Weighted Anderson clusters for the spin-(1, ½, 1) Heisenberg double comb

Each cell n ∈ ℤ has spins aₙ, bₙ and cₙ of lengths 1, ½ and 1 (ħ = 1), and

H = Σₙ [bₙ·bₙ₊₁ + 1.5 (aₙ·bₙ + bₙ·cₙ)].

Bound the ground-state energy per cell, e, by sharing each coupling among its copies in a finite cluster, equally and then optimally.

Gaps and percentage ranges come from the printed, rounded bounds, and the ranges are rounded outwards (lower ends down, upper ends up).

If the translates of K add up to H, then e is at least K's lowest level. All bounds are verified and rounded outwards. On the consecutive sites b₁, c₁, a₂, b₂ (written b₁…b₂), equal shares give

K = b₁·b₂ + (3/2) (a₂·b₂ + b₁·c₁).

For total spin 0, with b₁ + c₁ of length ½ or 3/2, the matrix is [[−37/12, √2/3], [√2/3, 13/12]]. The sectors of K begin at −(4 + √73)/4 ≈ −3.136001 for total spin 0 (2 multiplets), −3.029 for 1 (4), −1.25 for 2 (3) and 1.75 for 3 (1). So e ≥ −3.13601.

On a₁…b₂, equal shares give

K = b₁·b₂ + (3/4) (a₁·b₁ + a₂·b₂) + (3/2) b₁·c₁.

The sectors of K begin at −2.209 for total spin 0 (4 multiplets), −2.6615 for 1 (9), −2.547 for 2 (8), −1.641 for 3 (4) and 1.75 for 4 (1). So e ≥ −2.662.

The lowest multiplet has ⟨a₁·b₁⟩ = −0.53 and ⟨a₂·b₂⟩ = −0.96. To first order, moving part of a positive coupling to a copy with a higher mean raises the level. Optimizing and rounding gives

K = b₁·b₂ + 1.5 a₁·b₁ + 1.5 b₁·c₁.

For total spin 3, with a₁ + b₁, a₁ + b₁ + c₁ and a₁ + b₁ + c₁ + a₂ of lengths (½, 3/2, 5/2), (3/2, 3/2, 5/2), (3/2, 5/2, 5/2) or (3/2, 5/2, 7/2), the matrix is [[−11/6, 17√5/30, √105/105, 2√21/21], [17√5/30, 13/30, −√21/105, −2√105/105], [√105/105, −√21/105, 241/140, −2√5/35], [2√21/21, −2√105/105, −2√5/35, 33/28]]. The sectors of K begin at −2 for total spin 0, −(5 + √217)/8 ≈ −2.4664 for 1, −(5 + √217)/8 ≈ −2.4664 for 2, −(5 + √217)/8 ≈ −2.4664 for 3 and 1.75 for 4. So e ≥ −2.467. These shares leave a₂ out altogether.

Matrix-product states of bond dimension χ give e ≤ −2.378 (χ = 2), −2.388 (χ = 4), −2.397 (χ = 8), −2.399 (χ = 16) and −2.400 (χ = 32 to 48). For 9 of the 16 clusters tried, picked by their results, the table has the lower bound with equal shares, that level's total spin, and the bound with optimized shares. A gap is the distance to −2.400 as a fraction of |e| ≈ 2.400.

cluster | spins | states | equal shares | total spin | gap | optimized | gap | time
b₁…b₂ | 4 | 36 | −3.13601 | 0 | 31% | −3.13601 | 31% | 0.01 s
a₁…b₂ | 5 | 108 | −2.662 | 1 | 11% | −2.467 | 2.8% | 0.02 s
a₁…c₂ | 6 | 324 | −2.467 | 0 | 2.8% | −2.467 | 2.8% | 0.01 s
b₁…b₃ | 7 | 648 | −2.753 | ½ | 15% | −2.437 | 1.5% | 0.07 s
a₁…b₃ | 8 | 1944 | −2.557 | ½ | 6.5% | −2.431 | 1.3% | 0.2 s
b₁…c₃ | 8 | 1944 | −2.557 | ½ | 6.5% | −2.431 | 1.3% | 0.2 s
c₁…a₄ | 8 | 2916 | −2.467 | degenerate | 2.8% | −2.467 | 2.8% | 0.02 s
a₁…c₃ | 9 | 5832 | −2.424 | 3/2 | 1.0% | −2.416 | 0.67% | 0.08 s
a₁…a₄ | 10 | 17496 | −2.424 | degenerate | 1.0% | −2.416 | 0.67% | 1 s

So −2.416 ≤ e ≤ −2.400. The lower bound comes from the row a₁…c₃, whose shares are listed below. The cluster c₁…a₄, which cuts b₁·b₂, b₁·c₁ on the left and b₃·b₄, a₄·b₄ on the right, leaves an optimized gap of 0.067, which is 2.2 times the 0.031 of a₁…b₃, which cuts b₀·b₁ on the left and b₃·b₄, b₃·c₃ on the right. On a₁…b₃ optimizing gains 0.126. With the rest kept equal, reweighting bₙ·bₙ₊₁ alone recovers under 0.1% of the unrounded gain; aₙ·bₙ and bₙ·cₙ alone, 99.9%.

On a₁…c₃, the rounded shares below, listed from left to right, prove e ≥ −2.416. At the optimum, some state of the lowest level gives all copies of a term one mean. The means are uncertified.

term | copies' means at equal shares | new shares | common mean at the optimum | trial state
bₙ·bₙ₊₁ | −0.23, −0.23 | 0.5, 0.5 | −0.211 | −0.187
aₙ·bₙ | −0.74, −0.72, −0.74 | 0.21, 1.08, 0.21 | −0.735 | −0.738
bₙ·cₙ | −0.74, −0.72, −0.74 | 0.21, 1.08, 0.21 | −0.735 | −0.738

The classical energy is −1.75, so fluctuations deepen it by 37.1 to 38.1%. Linear spin-wave theory gives −2.3569, above [−2.416, −2.400].

With coupling J on aₙ·bₙ and bₙ·cₙ, the cluster a₁…b₂ has these rounded best shares. The upper bounds use χ ≤ 16.

J | equal-share bound | shares of aₙ·bₙ | e ≥ | e ≤
0.375 | −0.976 | 0.375, 0 | −0.957 | −0.803
0.75 | −1.479 | 0.75, 0 | −1.408 | −1.309
2.25 | −3.894 | 2.25, 0 | −3.569 | −3.512
3 | −5.138 | 3, 0 | −4.683 | −4.631